Zero-point isotope shift between ⁴⁰Ca³⁵Cl and ⁴⁰Ca³⁷Cl

The ²Σ⁺ state of ⁴⁰Ca³⁵Cl, not rotating and with electron spin ignored, is modelled in cm⁻¹ on the whole line by

H = −1.52761 d²/dx² + V, V = 21600y² + 500y³ + 1000y⁴ − 400y⁵, y = 1 − e⁻ˣ < 1.

Here x = 1.3(r − 2.476) for a bond length r in Å, and the reduced mass 18.6497 u gives the kinetic coefficient K = 1.52761. V was fitted to CCSD(T)/def2-TZVPP energies from 2.19 to 2.83 Å (rms error 2 cm⁻¹ about its unrounded minimum) and made to keep a single well outside that range; the rounded numbers define H.

For ⁴⁰Ca³⁷Cl (reduced mass 19.2029 u) V is the same and K = 1.4836. With E(K) the lowest eigenvalue, bound Δ = E(1.52761) − E(1.4836), and the rms spread of r in ⁴⁰Ca³⁵Cl. All claims are about this model, not about experiment.

Bounds, including derived ones and any figure marked "at least", are rounded outwards (lower ones down, upper ones up). Percentages of Δ come from the printed bounds, and ⟨V⟩ is the printed upper bound less the kinetic energy.

Sturm's theorem gives V ≥ 21554(y + 6×10⁻⁵)² − 0.03, a Morse curve, so at each K used below

E(K) ≥ 1.00006√(21554K) − K/4 − 0.03.

This is 181.054 for ⁴⁰Ca³⁵Cl and 178.432 for ⁴⁰Ca³⁷Cl. The state exp(−px − be⁻ˣ) has kinetic energy Kp/2. For ⁴⁰Ca³⁵Cl, p = 118.52 and b = 119 give 90.526169 and ⟨V⟩ ≈ 90.802415, so E ≤ 181.328584, with energy variance 0.1099. For ⁴⁰Ca³⁷Cl, p = 120.22 and b = 120.7 give 89.179196 and ⟨V⟩ ≈ 89.522867, so E ≤ 178.702063, with energy variance 0.1004. From V ≥ 21500y², the next levels are at least 540.2 and 532.4. Temple's inequality subtracts 0.1099/358.87 and 0.1004/353.70, leaving the lower bounds 181.328277 and 178.701779.

Subtracting gives 2.35 ≤ Δ ≤ 2.90 with the Morse bound. But H is linear in K, so E(K) is concave, and the slope Δ/0.04401 lies between those of chords reaching a distance h further out on either side, to fictitious masses. Errors in E are then multiplied by 0.04401/h, while curvature costs more as h grows. With h = 0.2, the Morse formula gives E(1.72761) ≥ 192.518 and E(1.2836) ≥ 165.992, so

(192.518 − 181.328584)/0.2 ≤ Δ/0.04401 ≤ (178.702063 − 165.992)/0.2, or 2.46 ≤ Δ ≤ 2.80.

The table repeats this with three grades of bound on E, each also calculated at the fictitious masses. The last multiplies the trial state by a sextic in y (5 ms per mass), which gives [181.3284692, 181.3284693] and [178.7019542, 178.7019543] for the two real ones.

Δ from | Morse | Temple | Temple, 7 functions
subtraction | [2.35, 2.90] | [2.62621, 2.62681] | [2.6265149, 2.6265151]
h = 0.7 | [2.33, 3.08] | [2.36, 3.07] | [2.36, 3.07]
h = 0.2 | [2.46, 2.80] | [2.52, 2.75] | [2.52, 2.75]
h = 0.06 | [2.37, 2.87] | [2.581, 2.674] | [2.582, 2.674]
h = 0.01 | [1.3, 3.9] | [2.601, 2.652] | [2.603, 2.651]
h = 0.003 | [−1.5, 6.7] | [2.601, 2.652] | [2.606, 2.648]

With the Morse bound, chords at h = 0.2 narrow the width from 21% of Δ to 13%. With Temple's, subtraction (0.023% of Δ) beats the best chords (1.9%, at h = 0.01). With 7 functions, subtraction (7.6×10⁻⁶% of Δ) beats the best chords (1.6%, at h = 0.003). The table's best ends give 2.6265149 ≤ Δ ≤ 2.6265151 cm⁻¹. The harmonic rule √21600·(√1.52761 − √1.4836) = 2.63575 is too high by at least 0.0092; less the Morse term 0.04401/4 it is 2.62475, too low by at least 0.0017.

The slope dE/dK is ⟨−d²/dx²⟩. Chords to K = 1.52761 ± 0.002, with 11 functions, put it between 59.226 and 59.265, so Heisenberg's inequality gives Var x ≥ 1/(4·59.265). In the other direction, the sum rule Σₙ(Eₙ − E₀)|x₀ₙ|² = 1.52761 gives Var x ≤ 1.52761/(E₁ − E₀). From V ≥ 21600(y + 0.0003)² − 1, E₂ ≥ 897, and Lehmann's method with 10 functions proves E₁ − E₀ ≥ 360.554. Dividing by the scale 1.3 Å⁻¹, the rms spread of r in ⁴⁰Ca³⁵Cl lies in [4.996, 5.008] pm. A grid solution has 5.002 pm, with 0.40% of the sum rule beyond n = 1 (both uncertified). The harmonic value 4.98806 pm is too low by at least 0.0079 pm.

Gaps and ratios use the printed bounds unless stated. Intermediate decimals and uncertified values are each rounded from full precision.